Proving the ground-state spin of a triangle of two-orbital ions with nine electrons as the crystal field varies

The cluster has six orbitals and nine electrons, with model parameters in eV:
- ions A, B and C: orbitals a and b at ε = 0, with a raised by 1; U = 1.5, J = 0.3
Each atom has Σ εᵢnᵢ + U Σ nᵢ↑nᵢ↓, plus Kanamori's (U − 5J/2)nᵢnⱼ − 2J Sᵢ·Sⱼ + J(c†ᵢ↑c†ᵢ↓cⱼ↓cⱼ↑ + h.c.) for each pair of its orbitals. The hopping −t Σσ (c†ᵢσ cⱼσ + h.c.) has t = 0.4 for A(a)–B(a), B(a)–C(a) and A(a)–C(a); t = 0.2 for A(b)–B(b), B(b)–C(b) and A(b)–C(b).

Let H(λ) be this Hamiltonian with λ eV added to the levels of A(b), B(b) and C(b). E(S) is the finite model's lowest energy with nine electrons and total spin S. Which spin is lowest at each point of 0 ≤ λ ≤ 2?

Lower bounds are rounded down (after a tiny safety margin that can shift even round values), intervals where the spin is proved are rounded inwards, and those that contain a crossing outwards. Percentages come from the printed intervals.

Values on a grid prove nothing in between, but each E is a minimum of functions linear in λ, and so is concave. It therefore lies above the chord through any two lower bounds, between their points, and below the straight line ⟨H(λ)⟩ of any one trial state, whose slope is that state's occupation of the raised orbitals. The lower bounds below come from verified Cholesky factorizations (the numbers of multiplets are 70 for S = 1/2 and 20 for S = 3/2; 0.2 s in all), and the lines from the lowest state at each point, rounded upwards.

λ | E(1/2) ≥ | line above E(1/2) | E(3/2) ≥ | line above E(3/2)
0 | 11.4597 | 11.4598 + 5.9964λ | 11.9999 | 12.0001 + 6.0001λ
0.85 | 16.5525 | 11.4716 + 5.9778λ | 16.5889 | 12.339 + 5.0001λ
0.89 | 16.7915 | 11.4765 + 5.9721λ | 16.7889 | 12.339 + 5.0001λ
1 | 17.4302 | 12.4327 + 4.9977λ | 17.3389 | 12.339 + 5.0001λ
1.2 | 18.3405 | 13.5401 + 4.0005λ | 18.3061 | 13.5062 + 4.0001λ
1.3 | 18.7405 | 14.797 + 3.0336λ | 18.7061 | 13.5062 + 4.0001λ
1.336 | 18.8495 | 14.8124 + 3.0218λ | 18.8501 | 13.5062 + 4.0001λ
1.5 | 19.3435 | 14.8326 + 3.0074λ | 19.4999 | 15.0001 + 3.0001λ
2 | 20.8453 | 14.8415 + 3.002λ | 20.9999 | 15.0001 + 3.0001λ

The lines above E(1/2) from λ = 0 and 0.85 meet at λ ≈ 0.63441, at a height of 15.2640. The rival chord, under E(3/2), is at 15.4250 there and clears both ends too, so S = 1/2 on that whole interval. Between λ = 0.85 and 0.89, the chord under E(3/2) minus the line 11.4716 + 5.9778λ above E(1/2) goes from 0.03617 to −0.002942, which gives S = 1/2 from 0.85 up to 0.886. The points were chosen one at a time, each near the middle of a long stretch that was still open. Using every interval's chords and the lines from its two ends, they decide this much:

point added | proved | share of the range left open
0 and 2 | S = 1/2 on (0, 0.36) and (1.9, 2) | 77%
1 | S = 1/2 on (0, 0.82) and (1.77, 2); S = 3/2 on (0.91, 1.05) | 41%
1.5 | S = 1/2 on (0, 0.82) and (1.39, 2); S = 3/2 on (0.91, 1.07) | 21%
1.2 | S = 1/2 on (0, 0.82) and (1.34, 2); S = 3/2 on (0.91, 1.25) | 9.0%
1.3 | S = 1/2 on (0, 0.82) and (1.34, 2); S = 3/2 on (0.91, 1.33) | 5.0%
0.85 | S = 1/2 on (0, 0.8869) and (1.337, 2); S = 3/2 on (0.893, 1.3346) | 0.43%
0.89 | S = 1/2 on (0, 0.8871) and (1.337, 2); S = 3/2 on (0.8876, 1.3346) | 0.15%
1.336 | S = 1/2 on (0, 0.88715) and (1.33542, 2); S = 3/2 on (0.88753, 1.33514) | 0.033%

The doublet and the quartet cross somewhere in 0.88715 ≤ λ ≤ 0.88753. At λ = 0.89 their lines' slopes are 5.9721 and 5.0001, so raising λ favours the quartet. The quartet and the doublet cross somewhere in 1.33514 ≤ λ ≤ 1.33542. At λ = 1.336 their lines' slopes are 4.0001 and 3.0218, so raising λ favours the doublet.